H in a tube of radius 8, m = 1, odd in z: a lower bound from the local energy, built term by term

An electron moves at distance r from a charge 1 fixed at the origin, and at distance ρ from the z axis. A hard wall confines it to ρ ≤ 8. E is the lowest level with angular momentum 1 about the z axis that is odd in z. In atomic units
  H = −∇²/2 + V, with V = −1/r.
A large variational calculation gives E ≈ −0.009509 (computed). The task is to prove a lower bound without a basis set.

The configurations are 0 ≤ ρ ≤ r with ρ ≤ 8. The lowest state is unique and has no nodes beyond those that its symmetry forces, so it is χ times a function of r and ρ, where χ = (x + iy)z. As ∇²χ = 0, ∇²(χf) = χΔf, where Δf = ∇²f + 2∇χ·∇f/χ. Then
  |∇r|² = 1, |∇ρ|² = 1, ∇r·∇ρ = ρ/r, Δr = 6/r, Δρ = 3/ρ.

The local energy of φ = χ exp(−S) is
  W = Hφ/φ = V + ΔS/2 − |∇S|²/2.
For any state ψ of this form, integration by parts gives ⟨ψ|H − W|ψ⟩ = ∫|∇ψ − ψ∇φ/φ|²/2 ≥ 0, so E ≥ inf W (Barta's inequality). Here S must be finite inside the region. It may have cusps, but no kink across a surface, which would add a delta function to W. W is concave in the coefficients of S, so optimizing them is a convex problem with one constraint for each configuration, and only a few constraints are active. Adding a multiple of f to S changes W at the rate Δf/2 − ∇S·∇f. It can raise the best bound by at most its coefficient times the sum of these rates, weighted by the active constraints' Lagrange multipliers. Limits are for ε → 0⁺. Where W diverges, the constraint is that its leading coefficient is not negative, and the rates are those of that coefficient. The rates use the printed coefficients. Multipliers and optimized values are only computed. The multipliers add up to 1, apart from those where W diverges, and negligible ones are left out. “Proved” means that W ≥ the bound, with its denominators cleared, was verified rigorously for all configurations by Bernstein subdivision. Proved bounds are rounded down, and the gaps and their percentages come from the bounds and E as printed.

Start with S = αr + β ln(64 − ρ²), for which
  W = (3α − 1)/r − α²/2 − 4β/(64 − ρ²) + 2αβρ²/(r(64 − ρ²)) − 2(β² + β)ρ²/(64 − ρ²)².
With β = −0.5 and α = 0.37, E ≥ −0.038 is proved, which leaves a gap of 0.028 to the computed E.
At the optimum, the active constraints are:
  (1) r = 5.56, ρ = 5.56 (perpendicular to the axis): multiplier 0.98
  (2) r = 1/ε, ρ = 0 (far away, along the axis): W → −α²/2 − β/16, multiplier 0.02
Constraint (1) lies on r = ρ, where
  W = (3α − 1)/ρ − 4β/(64 − ρ²) − 2βρ²/(64 − ρ²)² − (α − 2βρ/(64 − ρ²))²/2.

Each new term comes from a scan of simple ones, with constants sized from the variational wave function. Every candidate in turn is added, with all the coefficients roughly optimized, and one is picked by how much of the gap it closes, with a penalty for a long Δf. The other candidates shown are sampled afterwards, favouring those that gain, but leaving out any that beat it or nearly tie. Pairs of the candidates shown are tried too, though some may be skipped. A pair is kept only if it looks clearly better than those tried that include the term picked and have no tiny coefficient. The search also tries dropping a term that it added earlier, or changing any constant in it. These tries are reported only when they are adopted.

Round 1. About 70 candidates are tried for a term γf, including these:
  f = r², Δf = 14. It makes ε²W → −2γ² at r = 1/ε, ρ = 0, so γ = 0.
  f = ρ⁴/(2 + r)³, Δf = 24ρ²/(2 + r)³ − 42ρ⁴/(r(2 + r)⁴) + 12ρ⁴/(2 + r)⁵.
  f = ρ²/(100 + r²), Δf = 8/(100 + r²) − 22ρ²/(100 + r²)² + 8r²ρ²/(100 + r²)³.
  f = rρ², Δf = 8r + 10ρ²/r. It makes ε²W → −18γ² at r = 1/ε + 3, ρ = 3, so γ = 0.
  f = ρ³/r, Δf = 15ρ/r − 10ρ³/r³.
  f = ρ⁴/r², Δf = 24ρ²/r² − 22ρ⁴/r⁴.
  f = ln(100 + r²), Δf = 14/(100 + r²) − 4r²/(100 + r²)².
With all the coefficients optimized again:
  f | rates at (1), (2) | weighted sum | best γ | bound
  ρ⁴/(2 + r)³ | −0.40, 0 | −0.39 | −0.084 | −0.0187
  ρ²/(100 + r²) | −0.022, 0 | −0.022 | −0.84 | −0.0214
  ρ³/r | −3.5, 0 | −3.4 | −0.0075 | −0.0175
  ρ⁴/r² | −5.0, 0 | −4.9 | −0.0059 | −0.0195
  ln(100 + r²) | 0.0042, 0 | 0.0041 | 0.50 | −0.0343
Keep ρ³/r, so that S = αr + β ln(64 − ρ²) + γρ³/r.
With γ = −0.0075, β = −1 and α = 0.368, E ≥ −0.0176 is proved, which leaves a gap of 0.0081.
At the optimum, the active constraints are:
  (1) r = 5.8, ρ = 4.23 (at 47° to the axis): multiplier 0.93
  (2) r = 6.9, ρ = 6.9 (perpendicular to the axis): multiplier 0.07
  (3) r = 8, ρ = 8 − ε (at the wall, perpendicular to the axis): ε²W → −β²/2 − β/2, multiplier 0.012

Round 2. About 70 candidates are tried for a term δf, including these:
  f = ρ²/(20 + r)², Δf = 8/(20 + r)² − 20ρ²/(r(20 + r)³) + 6ρ²/(20 + r)⁴.
  f = ρ⁴/(r³(2 + r)), Δf = 24ρ²/(r³(2 + r)) − 30ρ⁴/(r⁵(2 + r)) − 8ρ⁴/(r⁴(2 + r)²) + 2ρ⁴/(r³(2 + r)³).
  f = ρ⁴/(5 + r)³, Δf = 24ρ²/(5 + r)³ − 42ρ⁴/(r(5 + r)⁴) + 12ρ⁴/(5 + r)⁵.
  f = r²/(20 + r²), Δf = 14/(20 + r²) − 22r²/(20 + r²)² + 8r⁴/(20 + r²)³.
With all the coefficients optimized again:
  f | rates at (1), (2), (3) | weighted sum | best δ | bound
  ρ²/(20 + r)² | 0.00029, −0.013, 0 | −0.00064 | −2.3 | −0.0167
  ρ⁴/(r³(2 + r)) | 0.017, −0.12, 0 | 0.0074 | 0.027 | −0.0174
  ρ⁴/(5 + r)³ | 0.0365, −0.436, 0 | 0.0034 | no gain (meaning under about 1% of what is left to gain)
  r²/(20 + r²) | −0.0065, −0.049, 0 | −0.0095 | −0.31 | −0.0148
Keep r²/(20 + r²), so that S = αr + β ln(64 − ρ²) + γρ³/r + δr²/(20 + r²).
With δ = −0.3, γ = −0.0075, β = −0.99 and α = 0.391, E ≥ −0.015 is proved, which leaves a gap of 0.0055.
At the optimum, the active constraints are:
  (1) r = 6.1, ρ = 4.2 (at 44° to the axis): multiplier 0.74
  (2) r = 2.9, ρ = 2.2 (at 49° to the axis): multiplier 0.11
  (3) r = 1/ε, ρ = 0 (far away, along the axis): W → −α²/2 − β/16, multiplier 0.08
  (4) r = 7.1, ρ = 7.1 (perpendicular to the axis): multiplier 0.07

Round 3. About 70 candidates are tried for a term ηf, including these:
  f = ρ⁶, Δf = 48ρ⁴.
  f = ρ²/(r(20 + r)), Δf = 8/(r(20 + r)) − 8ρ²/(r³(20 + r)) − 8ρ²/(r²(20 + r)²) + 2ρ²/(r(20 + r)³).
  f = ρ⁴/(2 + r)³.
  f = rρ²/(20 + r²), Δf = 8r/(20 + r²) + 10ρ²/(r(20 + r²)) − 26rρ²/(20 + r²)² + 8r³ρ²/(20 + r²)³.
  f = ρ⁴/r, Δf = 24ρ²/r − 12ρ⁴/r³.
  f = ln(100 + r² − ρ²), Δf = 6/(100 + r² − ρ²) − 4r²/(100 + r² − ρ²)² + 4ρ²/(100 + r² − ρ²)².
With all the coefficients optimized again:
  f | rates at (1), (2), (3), (4) | weighted sum | best η | bound
  ρ⁶ | 4500, 470, 0, −80000 | −2200 | −0.000000067 | −0.0147
  ρ²/(r(20 + r)) | 0.00099, 0.012, 0, −0.041 | −0.00082 | no gain
  ρ⁴/(2 + r)³ | 0.0922, 0.185, 0, −1.07 | 0.014 | 0.020 | −0.0146
  rρ²/(20 + r²) | 0.041, 0.33, 0, −1.3 | −0.024 | −0.025 | −0.0144
  ρ⁴/r | 12.0, 10.8, 0, −154 | −0.71 | no gain
  ln(100 + r² − ρ²) | 0.0018, 0.020, 0, 0.03 | 0.0056 | 0.41 | −0.0140
Keep ln(100 + r² − ρ²), so that S = αr + β ln(64 − ρ²) + γρ³/r + δr²/(20 + r²) + η ln(100 + r² − ρ²).
With η = 0.4, δ = −0.13, γ = −0.005, β = −0.988 and α = 0.348, E ≥ −0.0142 is proved, which leaves a gap of 0.0047.
At the optimum, the active constraints are:
  (1) r = 6.8, ρ = 3.9 (at 35° to the axis): multiplier 0.78
  (2) r = 6.8, ρ = 6.8 (perpendicular to the axis): multiplier 0.14
  (3) r = 2.1, ρ = 1.6 (at 50° to the axis): multiplier 0.08

Round 4. About 70 candidates are tried for a term ζf, including these:
  f = r²/(100 + r²), Δf = 14/(100 + r²) − 22r²/(100 + r²)² + 8r⁴/(100 + r²)³.
  f = ρ⁴/(50 + r²), Δf = 24ρ²/(50 + r²) − 30ρ⁴/(50 + r²)² + 8r²ρ⁴/(50 + r²)³.
  f = ln(10 + r² − ρ²), Δf = 6/(10 + r² − ρ²) − 4r²/(10 + r² − ρ²)² + 4ρ²/(10 + r² − ρ²)².
  f = ρ⁴/(20 + r)³, Δf = 24ρ²/(20 + r)³ − 42ρ⁴/(r(20 + r)⁴) + 12ρ⁴/(20 + r)⁵.
  f = ρ²/(20 + r²), Δf = 8/(20 + r²) − 22ρ²/(20 + r²)² + 8r²ρ²/(20 + r²)³.
  f = r³, Δf = 24r. It makes ε⁴W → −9ζ²/2 at r = 1/ε, ρ = 0, so ζ = 0.
With all the coefficients optimized again:
  f | rates at (1), (2), (3) | weighted sum | best ζ | bound
  r²/(100 + r²) | −0.0015, −0.039, 0.049 | −0.0027 | −0.33 | −0.0133
  ρ⁴/(50 + r²) | 0.92, −7.5, 0.45 | −0.30 | −0.0037 | −0.0134
  ln(10 + r² − ρ²) | −0.050, 0.3, 0.17 | 0.017 | 0.031 | −0.0137
  ρ⁴/(20 + r)³ | 0.0048, −0.037, 0.0022 | −0.0013 | −0.61 | −0.0135
  ρ²/(20 + r²) | 0.015, −0.090, 0.089 | 0.0062 | 0.11 | −0.0136
Keep r²/(100 + r²), so that S = αr + β ln(64 − ρ²) + γρ³/r + δr²/(20 + r²) + η ln(100 + r² − ρ²) + ζr²/(100 + r²).
With ζ = −0.3, η = 0.5, δ = −0.12, γ = −0.004, β = −0.976 and α = 0.358, E ≥ −0.0136 is proved, which leaves a gap of 0.0041.
At the optimum, the active constraints are:
  (1) r = 6.2, ρ = 3.7 (at 37° to the axis): multiplier 0.55
  (2) r = 3.4, ρ = 2.5 (at 47° to the axis): multiplier 0.17
  (3) r = 13.4, ρ = 2.4 (at 10° to the axis): multiplier 0.15
  (4) r = 6.9, ρ = 6.9 (perpendicular to the axis): multiplier 0.13

Round 5. About 60 candidates are tried for a term κf, including these:
  f = ρ⁴/r³, Δf = 24ρ²/r³ − 30ρ⁴/r⁵.
  f = ρ⁴/(r³(5 + r)), Δf = 24ρ²/(r³(5 + r)) − 30ρ⁴/(r⁵(5 + r)) − 8ρ⁴/(r⁴(5 + r)²) + 2ρ⁴/(r³(5 + r)³).
  f = ln(50 + ρ²), Δf = 8/(50 + ρ²) − 4ρ²/(50 + ρ²)².
  f = ρ²/(20 + r)².
  f = ρ⁴/(50 + r²).
  f = rρ². It makes ε²W → −18κ² at r = 1/ε + 3, ρ = 3, so κ = 0.
  f = ρ⁴/(20 + r)⁴, Δf = 24ρ²/(20 + r)⁴ − 56ρ⁴/(r(20 + r)⁵) + 20ρ⁴/(20 + r)⁶.
With all the coefficients optimized again:
  f | rates at (1), (2), (3), (4) | weighted sum | best κ | bound
  ρ⁴/r³ | 0.279, 0.476, 0.0257, −1.53 | 0.039 | 0.0022 | −0.0133
  ρ⁴/(r³(5 + r)) | 0.024, 0.047, 0.0014, −0.099 | 0.0085 | 0.014 | −0.0133
  ln(50 + ρ²) | 0.019, 0.040, 0.056, −0.12 | 0.010 | 0.22 | −0.0121
  ρ²/(20 + r)² | 0.0019, 0.0035, 0.0030, −0.013 | 0.0004 | 3.4 | −0.0124
  ρ⁴/(50 + r²) | 0.94, 0.79, 0.27, −8.4 | −0.40 | −0.0031 | −0.0126
  ρ⁴/(20 + r)⁴ | 0.00018, 0.00015, 0.000049, −0.0016 | −0.000076 | −18 | −0.0125
Keep ln(50 + ρ²), so that S = αr + β ln(64 − ρ²) + γρ³/r + δr²/(20 + r²) + η ln(100 + r² − ρ²) + ζr²/(100 + r²) + κ ln(50 + ρ²).
With κ = 0.2, ζ = −0.9, η = 1.08, δ = 0.06, γ = −0.002, β = −0.974 and α = 0.3335, E ≥ −0.0122 is proved, which leaves a gap of 0.0027.
At the optimum, the active constraints are:
  (1) r = 4.4, ρ = 3.4 (at 51° to the axis): multiplier 0.51
  (2) r = 10, ρ = 4.4 (at 26° to the axis): multiplier 0.4
  (3) r = 7, ρ = 7 (perpendicular to the axis): multiplier 0.09
  (4) r = ε, ρ = 0 (at the origin, along the axis): εW → 3α − 1, multiplier 0.0044

Round 6. About 55 candidates are tried for a term νf, including these:
  f = ρ⁴/(20 + r²), Δf = 24ρ²/(20 + r²) − 30ρ⁴/(20 + r²)² + 8r²ρ⁴/(20 + r²)³.
  f = ln(30 + r² − ρ²), Δf = 6/(30 + r² − ρ²) − 4r²/(30 + r² − ρ²)² + 4ρ²/(30 + r² − ρ²)².
  f = ρ³/(20 + r), Δf = 15ρ/(20 + r) − 12ρ³/(r(20 + r)²) + 2ρ³/(20 + r)³.
One more from the sample is left out, because its weighted sum of rates is unreliable.
With all the coefficients optimized again:
  f | rates at (1), (2), (3), (4) | weighted sum | best ν | bound
  ρ⁴/(20 + r²) | 1.30, 0.933, −12.9, 0 | −0.12 | −0.0018 | −0.01193
  ln(30 + r² − ρ²) | 0.033, −0.046, 0.1, 0 | 0.0074 | 0.10 | −0.01140
  ρ³/(20 + r) | 0.480, 0.445, −4.36, 0 | 0.030 | no gain
Keep ln(30 + r² − ρ²), so that S = αr + β ln(64 − ρ²) + γρ³/r + δr²/(20 + r²) + η ln(100 + r² − ρ²) + ζr²/(100 + r²) + κ ln(50 + ρ²) + ν ln(30 + r² − ρ²).
With ν = 0.1, κ = 0.23, ζ = −1.3, η = 1.13, δ = 0.1, γ = 0.0005, β = −0.946 and α = 0.3338, E ≥ −0.01142 is proved, which leaves a gap of 0.0019.

In all, S = 0.3338r − 0.946 ln(64 − ρ²) + 0.0005ρ³/r + 0.1r²/(20 + r²) + 1.13 ln(100 + r² − ρ²) − 1.3r²/(100 + r²) + 0.23 ln(50 + ρ²) + 0.1 ln(30 + r² − ρ²)
gives E ≥ −0.01142. The gap is 6.7% of the first one. Optimized, all the terms give −0.01140, and leaving out one that was added earlier would give:
  without ρ³/r: −0.01148
  without r²/(20 + r²): −0.0116
  without ln(100 + r² − ρ²): −0.0130
  without r²/(100 + r²): −0.0139
  without ln(50 + ρ²): −0.0128